Weighted clusters for the spin-1/2 XXZ model in a field on the pendant-spin square-octagon lattice, J = (1, 1, 1), Δ = 2, h = 2

Spins 1/2 sit on the infinite square-octagon lattice with one extra site hanging from every site. Its 2D cell has eight sites (A1 to A4, B1 to B4), and A3(0,−1) is A3 shifted by (0,−1) cells. Each cell's ten bonds form three symmetry classes:
class 1, J₁ = 1: A1–A2, A1–A4, A2–A3, A3–A4 (making squares)
class 2, J₂ = 1: A1–A3(0,−1), A2–A4(−1,0) (making dimers)
class 3, J₃ = 1: A1–B1, A2–B2, A3–B3, A4–B4 (to the pendant sites, making dimers)
H = Σ J (SˣᵢSˣⱼ + SʸᵢSʸⱼ + Δ SᶻᵢSᶻⱼ) − h Σ Sᶻᵢ counts each bond once, with Δ = 2, h = 2 and ħ = 1. Bound the ground-state energy per site, e.

Bounds are rounded outwards (lower ones down, upper ones up), and the levels in the term-by-term sum down. Gaps and percentages come from the printed numbers.

Let t₁, t₂, t₃ be the means of ⟨SˣSˣ + SʸSʸ⟩ over each class, z₁, z₂, z₃ those of ⟨SᶻSᶻ⟩ over each class and m(A), m(B) those of ⟨Sᶻ⟩ over each letter's sites. Then e = 0.5 t₁ + 0.25 t₂ + 0.5 t₃ + z₁ + 0.5 z₂ + z₃ − m(A) − m(B). Let each bond take the field 0.5 |J| from an A site and 2|J| from a B site. One bond splits by its total Sᶻ, with levels −1, 0, 0, 1 in classes 1 and 2; −0.5 ± √0.8125, −0.75, 1.75 in class 3. Term by term, e ≥ −(3/4) × 1 − (1/2) × 1.4014 = −1.4507.

Any state bounds e from above. These repeat a unit along the given cell vectors, perhaps with commuting or disjoint gates on top, so that interval arithmetic can evaluate them on the infinite lattice.
optimized unit | repeated by | e ≤
16 unentangled spins | (1,1) (1,−1) | −0.875 + 10⁻⁶
16 spins with 20 commuting gates exp(−iθSᶻSᶻ), one a bond, in local axes | (1,1) (1,−1) | −0.9360
one 16-site cluster | (1,1) (1,−1) | −0.9308
one 16-site cluster joined by three 4-site gates | (1,1) (1,−1) | −0.9414

For Anderson's cluster bound, spread one cell's total couplings, 4 for t₁, 2 for t₂, 4 for t₃, 8 for z₁, 4 for z₂, 8 for z₃, −8 for m(A) and −8 for m(B), over the matching terms in a cluster, to make an operator W. Averaged over its symmetry copies, ⟨W⟩ = 8e in the ground state, so e ≥ λ/8 for its lowest eigenvalue λ. The weights can be tuned, and other terms added with weights that cancel over equivalent places, since neither changes that average. These are six of 50 clusters tried with tuned weights, each the best trade-off of bound and simplicity in its size range, except V, picked as a weaker contrast:
I, A1 with its four neighbours and one further site: A1, A3(0,−1), B1, A2, A4, A3
II, a class-1 bond with its six neighbours: A1, A2, A3, A4, B1, B2, A3(0,−1), A4(−1,0)
III, A1 with its four neighbours and five further sites: A1, A3(0,−1), B1, A2, A4, A3, B2, B4, A2(1,0), A4(−1,0)
IV, a class-1 square with its eight neighbours: A1, A2, A3, A4, B1, B2, B3, B4, A1(0,1), A2(1,0), A3(0,−1), A4(−1,0)
V, a class-2 bond with its six neighbours and four further sites: A1, A3(0,−1), B1, B3(0,−1), A2, A4, A2(0,−1), A4(0,−1), A3, A1(0,−1), B3, B1(0,−1)
VI, A1 with its four neighbours and nine further sites: A1, A3(0,−1), B1, A2, A4, A3, B3(0,−1), A2(0,−1), A4(0,−1), A1(0,−1), B2, B4, A2(1,0), A4(−1,0)

The table has certified lower bounds on e, with the number of free weights in brackets. The gap is from a row's best bound to the best trial state's energy, relative to that energy's magnitude, 0.9414.
cluster | sites | bonds by class | equal weights | tuned weights | added pair terms | added three-site terms | gap | seconds
I | 6 | 4+1+1 | −1.3271 | −0.9815 (5) | −0.9744 (7) | −0.9726 (14) | 3.3% | 0.4
II | 8 | 4+2+2 | −1.1684 | −0.9691 (6) | −0.9672 (10) | −0.9664 (37) | 2.7% | 1
III | 10 | 4+3+3 | −1.1691 | −0.9614 (11) | −0.9588 (29) | −0.9572 (150) | 1.7% | 9
IV | 12 | 4+4+4 | −1.1134 | −0.9569 (1) | none free | none free | 1.6% | 3
V | 12 | 8+1+4 | −1.1825 | −0.9669 (7) | −0.9576 (13) | −0.9556 (40) | 1.5% | 8
VI | 14 | 8+3+4 | −1.1840 | −0.9535 (20) | −0.9496 (58) | not run | 0.87% | 47
On VI, tuned weights close 95% of the gap from −1.1840 and added pair terms 1.6%.

Number the sites of IV from 1 to 12. Each row's terms share its weight evenly.
for | terms | equal weight | mean in a ground state of that W | tuned weight
t₁ | 1–2, 1–4, 2–3, 3–4 | 4 | −0.285 | 4
t₂ | 1–11, 2–12, 3–9, 4–10 | 2 | −0.038 | 2
t₃ | 1–5, 2–6, 3–7, 4–8 | 4 | −0.066 | 4
z₁ | 1–2, 1–4, 2–3, 3–4 | 8 | −0.187 | 8
z₂ | 1–11, 2–12, 3–9, 4–10 | 4 | 0.004 | 4
z₃ | 1–5, 2–6, 3–7, 4–8 | 8 | 0.002 | 8
m(A) | 1, 2, 3, 4 | −4 | 0.012 | −6.62
m(A) | 9, 10, 11, 12 | −4 | 0.497 | −1.38
m(B) | 5, 6, 7, 8 | −8 | 0.491 | −8
Equal weights let m(A) be 0.012 on site 1 but 0.497 on the equivalent site 9. Tuning gives these two terms the weights −1.7 and −0.35, and both means become 0.016 in a mixture of the tuned W's lowest states. For total Sᶻ = 0, 1, 2, 3, 4, W's lowest levels are −6.3850, −7.0191, −7.6547, −7.6536, −7.6524, and no other sector goes below the least of them. With these rounded weights, interval Cholesky factorization proves W ≥ −7.6547, so e ≥ −0.9569.

The best lower bound is the table's entry for VI with added pair terms, whose certificate isn't printed. So −0.9496 ≤ e ≤ −0.9414, which is 0.0664 to 0.0746 below the unentangled state's −0.875. Diagonalizing 16 sites with periods (1,1) (1,−1) gives an uncertified −0.9524, which the lower bound rules out for the infinite lattice.
uncertified mean | optimum of cluster VI | best trial state | difference × coefficient in e
t₁ | −0.1535 | −0.1238 | 0.0149
t₂ | −0.1493 | −0.1126 | 0.0092
t₃ | −0.0819 | −0.0803 | 0.0008
z₁ | −0.1925 | −0.2088 | −0.0163
z₂ | −0.1914 | −0.2051 | −0.0069
z₃ | 0.0065 | 0.0000 | −0.0065
m(A) | 0.0276 | 0.0134 | 0.0142
m(B) | 0.4851 | 0.4866 | −0.0015
The last column adds up to 0.0079, which differs from cluster VI's gap of 0.0082 owing to rounding.

Retuning cluster IV, without added terms, at other values of h gives these bounds, beside some of its uncertified means:
h | e ≥ | m(A) | m(B)
0.5 | −0.7092 | −0.002 | 0.004
1 | −0.7149 | 0.003 | 0.25
1.5 | −0.8341 | 0.01 | 0.48
2.5 | −1.0835 | 0.03 | 0.49
3 | −1.2165 | 0.07 | 0.49
4 | −1.5297 | 0.20 | 0.49
Used as a trial state at another h, the original ground state has energy e + (−0.5 m(A) − 0.5 m(B))(h − 2), which can't be below that row's bound. Since e ≤ −0.9414, h = 3 gives 0.5 m(A) + 0.5 m(B) ≤ (−1.2165 + 0.9414)/(−1) ≤ 0.276 and h = 1 gives 0.5 m(A) + 0.5 m(B) ≥ (−0.7149 + 0.9414)/1 ≥ 0.226.